Boundary terms in a cluster bound for the Emery model on the CuO₂ plane

Spin-½ holes move on an infinite two-dimensional lattice with sites A, B and C in each cell. A is copper, and the rest oxygen. Each cell's bonds, with the far end's cell offset in brackets, are of two types:
  α (Cu–O): A–B, A–C, B–A(1,0), C–A(0,1), with t = 1, V = 0.5
  β (O–O): B–C, B–C(1,0), C–B(0,1), B–C(1,−1), with t = 0.5, V = 0
Coordination numbers are 4 for A, and 6 for B and C.

  H = Σ_bonds [−t T_ij + V n_i n_j] + Σ_sites [U d_i + ε n_i],

with T_ij = Σ_σ (c†_iσ c_jσ + h.c.), n_i = n_i↑ + n_i↓ and d_i = n_i↑ n_i↓. Here U = 6, ε = 0 on A; U = 3, ε = 4 on B and C. There are n = 1/2 holes per site, or 3/2 per cell, and e is the ground-state energy per site.

Take the cluster B01 C10 A11 B11, with sites numbered 1 to 4 in that order. Sites are named by position, so B10 is site B of cell (1,0). Which equalities between the means of equivalent operators raise its lower bound on e most, starting from equal weights?

Bounds are rounded outwards (lower ones down, upper ones up). Gaps and percentages come from the printed numbers.

Averaging a ground state over the lattice's symmetries keeps its energy and gives equivalent terms equal means. The equivalent sites are B ~ C. So if a cluster operator h has the same total coefficient, for each type of term, as one cell of H − μ Σ n_i, then 3e − 1.5μ = ⟨h⟩, which is at least the lowest level λ of h over all sectors of particle number and Sᶻ. Each bound has its own best μ, and a cluster's means refer to a mixture of the lowest states of h with the right density. The cluster has the bonds α 13 23 34, β 12 24. Equal weights give
  h = −(4/3)(T_13 + T_23 + T_34) − (T_12 + T_24) + 6 d_3 + 2(d_1 + d_2 + d_4) + (2/3)(n_1 n_3 + n_2 n_3 + n_3 n_4) + (8/3)(n_1 + n_2 + n_4) − μ[(2/3)(n_1 + n_2 + n_4) + n_3],
and e ≥ −0.5563 at μ ≈ 0.13. The largest sector has 36 states. Some of the means that should agree are (uncertified)
  d_1 0.014, d_2 0.032;
  n_1 0.303, n_2 0.439;
  T_13 0.948, T_23 1.133;
  n_1 n_3 0.147, n_2 n_3 0.224.

Upper bounds come from trial states. Uncorrelated sites, filled at random so as to minimize just the on-site terms, have energy 5/6. A Hartree–Fock state (local spins up to 0.30, a net spin of 0.08 per site) gives e ≤ 0.0479. Separate strips holding 13/16 of the bonds, in matrix-product states of bond dimension 50, give e ≤ 0.0654. A gap is the distance from a lower bound to 0.0479, relative to the energy 5/6 − 0.0479 ≈ 0.7854 gained over the uncorrelated sites.

If operators F and G are equivalent in the lattice, a multiple of F − G may be added to h, and the best one forces ⟨F⟩ = ⟨G⟩. Below, operators are averaged over the permutations generated by (1 4). We write X_ij = Σ_σ (c†_iσ c_jσ + h.c.) n_i,−σ, Y_ij = Σ_σ (c†_iσ c_jσ + h.c.)(n_i,−σ − n_j,−σ)² and R_kij = c†_k↑ c†_k↓ (c_i↓ c_j↑ + c_j↓ c_i↑) + h.c. For the five types of operator whose means disagree most, among simple ones on up to three orbitals, imposing just the most violated relation gives
  Y_23 − Y_13, with mean 0.188: e ≥ −0.5429;
  T_23 − T_13, with mean 0.185: e ≥ −0.5429;
  n_2 − n_1, with mean 0.136: e ≥ −0.5419;
  X_23 − X_13, with mean 0.109: e ≥ −0.5458;
  X_32 − X_31, with mean 0.079: e ≥ −0.5459.
Each step below makes such trials and keeps the best, reoptimizing all coefficients. An arrow is a translation, and ~ another symmetry.
step | F | G | their sites | ⟨F⟩, ⟨G⟩ before | both after | lower bound | its rise as a share of the starting gap
1 | n_2 | n_1 | C10 ~ B01 | 0.439, 0.303 | 0.345 | −0.5419 | 2.4%
2 | Y_23 | Y_13 | C10 A11 ~ B01 A11 | 0.532, 0.522 | 0.527 | −0.5417 | 0.03%
3 | R_213 | R_123 | C10 B01 A11 ~ B01 C10 A11 | 0.163, 0.160 | 0.161 | −0.5417 | 0%

Steps 2 and 3 bring in operators that h did not contain. Rounded to three decimals, the final certificate, at μ = 0.183, adds to h
  0.484(n_2 − n_1) + 0.125(Y_23 − Y_13) + 0.035(R_213 − R_123).
With 0, 1, 2, … holes the lowest levels are about 0.00, −1.899, −1.899, 1.25, 5.40, 10.66, 17.14, 24.22, 34.90. The proved minimum gives e ≥ [−1.8994 + 0.183 × 1.5]/3 ≥ −0.5417.

Optimizing the weights of H's terms imposes 4 relations and gives −0.5416. Whole families, with S_i the spin at i, P_ij = c†_i↑ c†_i↓ c_j↓ c_j↑ + h.c. and S_ij = ½ c†_i σ c_j + h.c. (σ being the Pauli matrices), add next to nothing to that. The trials were of S_i·S_j, P_ij, X_ij, Y_ij, n_i d_j, d_i d_j, n_k T_ij, S_k·S_ij, R_kij, d_k T_ij, n_k S_i·S_j and d_k S_i·S_j, alone and in combination.

The gap 0.5895 of the best bound splits among the terms of H by the difference of their uncertified means:
term | coefficient per site | mean in the bound | in the best trial state | part of the gap
d_i on A | 2 | 0.09700 | 0.15057 | 0.1071
d_i on B and C | 2 | 0.01896 | 0.01590 | −0.0061
n_i on B and C | 8/3 | 0.34498 | 0.25768 | −0.2328
T_ij on α bonds | −4/3 | 1.01328 | 0.67423 | 0.4521
n_i n_j on α bonds | 2/3 | 0.17205 | 0.19544 | 0.0156
T_ij on β bonds | −2/3 | 0.68559 | 0.30537 | 0.2535
These approximate parts add up to 0.5894.

Result: −0.5416 ≤ e ≤ 0.0479, a gap of 75%. The lower bound comes from optimizing the weights of H's terms, by a separate certificate that is not shown.